A donor and its image at an impenetrable interface

Let r₁ and r₂ be the distances from z = −0.25 and z = 0.25 on the axis. An electron is kept to z > 0, with ψ = 0 on the boundary and H = −½∇² − 0.25/r₁ − 1/r₂ (its own image is neglected), in effective atomic units. Enclose E, the lowest level that is even in y, in the continuum (y, z) plane.

Bounds are rounded outwards (lower ones down, upper ones up), as are the least and greatest ratios before they are added. Gaps come from the printed numbers.

Removing the wall and merging the charges gives E ≥ −25/8. Dropping the image and moving the wall up to the nucleus instead gives E ≤ −2/9.

With ξ, η = (r₁ ± r₂)/0.5 and ψ = f(ξ)g(η), 2r₁r₂(H − ε)ψ/ψ = α(ξ) + β(η), where
  αf = (1 − ξ²)f″ − ξf′ − (0.125εξ² + 0.625ξ)f,
  βg = (η² − 1)g″ + ηg′ + (0.125εη² − 0.375η)g.
For positive f and g that vanish at the wall, min α + min β ≥ 0 proves E ≥ ε, and max α + max β ≤ 0 proves E ≤ ε, since (H − ε)ψ/ψ then has one sign (Barta). Write ε = −p²/0.125. Put t = (ξ − 1)/(ξ + 1) in f and η = 1 − t in g, with derivatives in t from now on. The form f = e^(−pξ)(ξ + 1)^σ u(t), with σ = 0.3125/p − 0.5, keeps α bounded. When a quotient's numerator and denominator are expanded in t^j(1 − t)^(n − j), it is a weighted mean of the ratios of their coefficients.

At p = 0.275:
  484αu = −(484t − 968t² + 484t³)u″ − (242 − 884.4t + 110t²)u′ − (286.7975 + 42t)u,
  u = 17 + t,
  α = (−5117.5575 − 116.3975t − 152t²)/[484(17 + t)],
  with ratios −5117.5575/8228 ≈ −0.62197, −10351.5125/16940 ≈ −0.61107, −5385.955/8712 ≈ −0.61822.
  βg = −(2t − t²)g″ − (1 − t)g′ − (0.450625 − 0.52625t + 0.075625t²)g, and a finite β needs g″(1) = 0,
  g = (1 − t)(399 − 30t + 11t² + 3t⁴ − 2t⁵ + t⁶) = 399 − 429t + 41t² − 11t³ + 3t⁴ − 5t⁵ + 3t⁶ − t⁷,
  β = (249.200625 − 22.5075t + 32.08125t² − 91.9425t³ + 170.81625t⁴ − 147.52t⁵ + 47.27t⁶ + 0.6775t⁷ − 0.075625t⁸)/(399 − 30t + 11t² + 3t⁴ − 2t⁵ + t⁶),
  with ratios 249.200625/399 ≈ 0.62456, 1971.0975/3162 ≈ 0.62337, 6852.14625/10973 ≈ 0.62446, 13583.1225/21780 ≈ 0.62365, 16848.60375/27048 ≈ 0.62291, 13425.4175/21524 ≈ 0.62374, 6696.36125/10720 ≈ 0.62466, 1904.75/3056 ≈ 0.62328, 238/382 ≈ 0.62304.
Since −0.6220 + 0.6229 > 0, E ≥ −0.6050.

At p = 0.272:
  4624αu = −(4624t − 9248t² + 4624t³)u″ − (2312 − 8277.912t + 935t²)u′ − (2790.419984 + 446.765625t)u,
  u = 17 + t,
  α = (−49749.139728 − 2107.523609t − 1381.765625t²)/[4624(17 + t)],
  with ratios −49749.139728/78608 ≈ −0.63288, −101605.803065/161840 ≈ −0.62782, −53238.428962/83232 ≈ −0.63964.
  βg = −(2t − t²)g″ − (1 − t)g′ − (0.448984 − 0.522968t + 0.073984t²)g,
  g = (1 − t)(283 − 21t + 7t² + 2t³ − t⁴ + t⁵) = 283 − 304t + 28t² − 5t³ − 3t⁴ + 2t⁵ − t⁶,
  β = (176.937528 − 10.571392t − 16.062688t² + 62.316472t³ − 79.022968t⁴ + 34.88008t⁵ + 0.596952t⁶ − 0.073984t⁷)/(283 − 21t + 7t² + 2t³ − t⁴ + t⁵),
  with ratios 176.937528/283 ≈ 0.62522, 1227.991304/1960 ≈ 0.62653, 3636.197048/5824 ≈ 0.62435, 6016.245632/9627 ≈ 0.62493, 5991.00168/9562 ≈ 0.62654, 3568.200336/5708 ≈ 0.62512, 1177.375/1897 ≈ 0.62065, 169/271 ≈ 0.62362.
Since −0.6278 + 0.6266 < 0, E ≤ −0.5918.

Polynomials fitted to flatten α and β do better, and are checked exactly. Numerical solutions guide the fits and each ε. The ranges are taken at ε ≈ E, and gaps are relative to the free level's binding 2 for charge 1.
degree | range of α | range of β | lower | upper | relative gap | seconds
2 | 7.1e-4 | 0.45 | −0.70 | −0.27 | 0.22 | 0.1
3 | 1.5e-4 | 0.096 | −0.66 | −0.54 | 0.060 | 0.1
4 | 3.7e-5 | 0.020 | −0.609 | −0.587 | 0.011 | 0.1
6 | 3.2e-6 | 7.1e-4 | −0.59917 | −0.59843 | 3.7e-4 | 0.1
8 | 3.5e-7 | 2.4e-5 | −0.598820 | −0.598794 | 1.3e-5 | 0.1
11 | 1.8e-8 | 1.4e-7 | −0.59880690 | −0.59880673 | 8.5e-8 | 0.1
α and β approach the separation constants −0.6247 and 0.6247 (uncertified).

Varying the nucleus's z:
nucleus's z | lower | upper
0.175 | −0.4594 | −0.4593
0.225 | −0.5421 | −0.5420
0.25 | −0.5989 | −0.5988
0.35 | −0.9151 | −0.9150